Six protons and six neutrons in the 0f7/2 shell with J = 0 and J = 1 pairing: bounds on the lowest I = 0, T = 0 level

Six protons and six neutrons occupy one j = 7/2 orbit, a finite basis of 16 states, as in the simplest model of ⁵²Fe on a ⁴⁰Ca core. In MeV,
H = −n₀ − 0.25 n₁,
where n_J counts the pairs of angular momentum J = 0, …, 7 (isospin 1 for even J, 0 for odd). Bound E, the lowest of the three levels with total spin I = 0 and isospin T = 0.

Bounds are rounded outwards (lower ones down, upper ones up). Gaps and percentages come from the printed numbers.

⟨H⟩ depends only on the mean n_J ≥ 0, so minimizing it under any conditions that every state obeys bounds E from below. There are 12·11/2 = 66 pairs, so E ≥ 66·(−1) = −66. Written as a sum over pairs, T² fixes Y = n₀ + n₂ + n₄ + n₆ at T(T + 1)/2 + 3·12·10/8 = 45. Likewise I² fixes X = 2 n₁ + 6 n₂ + 12 n₃ + 20 n₄ + 30 n₅ + 42 n₆ + 56 n₇ at I(I + 1) + 12·10·j(j + 1) = 1890. These sum rules give −28.000, at n₀ = 28, n₆ = 17 and n₇ = 21.

The square of the rank-k multipole operator (k = 2, …, 7) can't be negative. Recoupled into pairs, it is G_k = 12 + 2 Σ R_k(J) n_J ≥ 0, with R_k(J) = −8(−1)^J{7/2 7/2 J; 7/2 7/2 k} (a 6j symbol). The isovector one (k ≥ 1) is G′_k = 36 + 2 (Σ_(J even) − 3 Σ_(J odd)) R_k(J) n_J ≥ 0. The four holes form pairs too. In a channel of w = 2J + 1 (singlet) or 3(2J + 1) (triplet) states, reordering the operators counts h_J = n_J + w(1 − 2·12/16) ≥ 0 of them, so n₀ ≥ 3/2, n₁ ≥ 3/2, n₂ ≥ 15/2, n₃ ≥ 7/2, n₄ ≥ 27/2, n₅ ≥ 11/2, n₆ ≥ 39/2 and n₇ ≥ 15/2. The SO(5) quasi-spin Casimir gives n₀ = [(12 − v)(10 − v)/4 + t(t + 1)]/8 at seniority v and reduced isospin t. State counting allows (v, t) = (0, 0) and (4, 0), with n₀ = 15/4 and 3/2, so n₀ ≤ 15/4.

Of these 22 inequalities the minimum violates 14. Each step imposes the violated one that raises the bound most. Only the closest runners-up are named, and bounds come from the unrounded minima.
1. Imposing n₀ ≤ 15/4 gives E ≥ −8.466, at n₀ = 15/4, n₁ = 679/36, n₆ = 165/4 and n₇ = 77/36. In its place, G₅ (which was −48) would give −13.440, G₃ (which was −53) would give −16.579 and G₇ (which was −44) would give −16.923.
2. G′₇ = 36 − (12870 n₀ + 30030 n₁ + 6006 n₂ + 8190 n₃ + 910 n₄ + 630 n₅ + 30 n₆ + 6 n₇)/6435 is −59.7 there. Imposing G′₇ ≥ 0 gives E ≥ −5.077, at n₀ = 15/4, n₁ ≈ 5.31, n₄ ≈ 14.73, n₅ ≈ 15.69 and n₆ ≈ 26.52. In its place, G₃ (which was −60) would give −6.081, G′₂ (which was −82) would give −6.536 and n₄ ≥ 27/2 would give −7.091.
3. Imposing n₂ ≥ 15/2 gives E ≥ −4.776, at n₀ = 15/4, n₁ ≈ 4.10, n₂ = 15/2, n₄ ≈ 3.98, n₅ ≈ 16.90 and n₆ ≈ 29.77. In its place, n₃ ≥ 7/2 would give −4.865.
4. Imposing n₃ ≥ 7/2 gives E ≥ −4.564, at n₀ = 15/4, n₁ ≈ 3.26, n₂ = 15/2, n₃ = 7/2, n₄ ≈ 2.20, n₅ ≈ 14.24 and n₆ ≈ 31.55. In its place, G₃ (which was −29) would give −4.737.
5. G₃ = 12 − (462 n₀ + 286 n₁ + 22 n₂ − 186 n₃ − 202 n₄ + 6 n₅ + 238 n₆ − 98 n₇)/231 is −28.4 there. Imposing G₃ ≥ 0 gives E ≥ −4.527, at n₀ = 15/4, n₁ ≈ 3.10, n₂ = 15/2, n₃ = 7/2, n₄ ≈ 14.57, n₅ ≈ 4.09, n₆ ≈ 19.18 and n₇ ≈ 10.30. In its place, n₄ ≥ 27/2 would give −4.530.
6. Imposing n₅ ≥ 11/2 gives E ≥ −4.377, at n₀ = 15/4, n₁ ≈ 2.50, n₂ = 15/2, n₃ = 7/2, n₄ ≈ 14.38, n₅ = 11/2, n₆ ≈ 19.37 and n₇ ≈ 9.50. In its place, G₅ (which was −2.5) would give −4.458.
7. G₅ = 12 − (6006 n₀ + 286 n₁ − 3146 n₂ + 78 n₃ + 2678 n₄ − 2178 n₅ + 742 n₆ − 98 n₇)/3003 is −1.28 there. Imposing G₅ ≥ 0 gives E ≥ −4.317, at n₀ = 15/4, n₁ = 145/64, n₂ ≈ 8.193, n₃ = 7/2, n₄ = 885/64, n₅ = 11/2, n₆ = 923/48 and n₇ = 623/64. In its place, n₆ ≥ 39/2 would give −4.351.
8. Imposing n₆ ≥ 39/2 gives E ≥ −4.274, at n₀ = 15/4, n₁ = 67/32, n₂ ≈ 8.103, n₃ = 31/8, n₄ ≈ 13.647, n₅ = 11/2, n₆ = 39/2 and n₇ = 305/32. In its place, G′₁ (which was −0.17) would give −4.313.
Now all 22 hold, and G′₇, n₂ ≥ 15/2 and n₃ ≥ 7/2 are no longer tight. The linear program's multipliers give a certificate, in which no term after the first is negative in this sector. Using Σ n_J = 66,
H = −547/128 + (721/1248) (15/4 − n₀) + (385/3328) G₃ + (1/32) h₅ + (33/512) G₅ + (33/208) h₆ + (101/2496) (Y − 45) + (1/1092) (X − 1890) ≥ −547/128.
Leaving out one group at a time, the linear program falls to −4.466 without the odd-rank G_k and to −4.313 without the hole pairs, and can spare seniority, the G′_k or the even-rank G_k.

Trial states in this sector bound E from above. The one of seniority 0, with n_J ≈ 3.75, 1.75, 7.64, 4.08, 13.75, 6.42, 19.86, 8.75, gives E ≤ −4.187. One of greatest G₂, with n_J ≈ 3.00, 2.33, 8.91, 3.66, 13.59, 5.51, 19.50, 9.50, gives E ≤ −3.582. The best I = 0, T = 0 vector in 72 determinants (20 ms), with n_J ≈ 3.74, 1.82, 7.70, 3.98, 13.78, 6.35, 19.78, 8.85, gives E ≤ −4.1954. The best vector's excess of 0.0786 MeV over −4.274 comes from the certificate's terms (multiplier times value in the unrounded state), led by (33/208)·0.278 for h₆ (56%), (1/32)·0.851 for h₅ (34%) and (721/1248)·0.00866 for (15/4 − n₀) (6%).

For O of the form a†a†a† (T1) or a†a†a (T2), the three-body terms of O†O + OO† ≥ 0 cancel, which leaves 37 matrix conditions on the n_J, of size ≤ 8. Step 8 violates twelve, above all T2 at rank 3/2 and isospin 1/2. That one implies −94 n₀ − 94 n₁ + 92 n₂ + 39 n₃ + 102 n₅ − 41 n₆ − 12 n₇ ≥ 0, where step 8 has −5.6, and this cut alone gives −4.272. With all 37, a minimum (uncertified) has n_J ≈ 3.74, 1.84, 7.71, 3.95, 13.80, 6.34, 19.75, 8.87.
conditions | E ≥ | gap | time
sum rules | −28.000 | 1107% | <1 ms
linear program | −4.274 | 3.7% | 2 ms
+ T1 | −4.274 | 3.7% | 20 ms
+ T2 | −4.1978 | 0.11% | 40 ms
Gaps to the upper bound are shares of the 2.1508 MeV of binding below −2.0446, the mean energy of all T = 0 states. So −4.1978 ≤ E ≤ −4.1954 MeV, with the lower bound from the T2 row, whose own certificate isn't printed.

Nearby spins have these numbers of levels, two lower bounds and upper bound.
I | levels | linear program | + T1, T2 | E ≤
0 | 3 | −4.28 | −4.20 | −4.19
2 | 4 | −3.54 | −3.42 | −3.23
3 | 2 | −2.44 | −2.34 | −2.09
4 | 5 | −3.49 | −3.38 | −3.20
5 | 2 | −2.39 | −2.29 | −2.04
6 | 5 | −3.42 | −3.32 | −3.16
7 | 2 | −2.31 | −2.21 | −1.96
8 | 3 | −2.27 | −2.17 | −2.08
The lowest T = 0 level lies at or below −4.19. Run on all 11 possible spins, listed or not, the linear program proves that it has I = 0, the least bound among the rest being −3.54 at I = 2.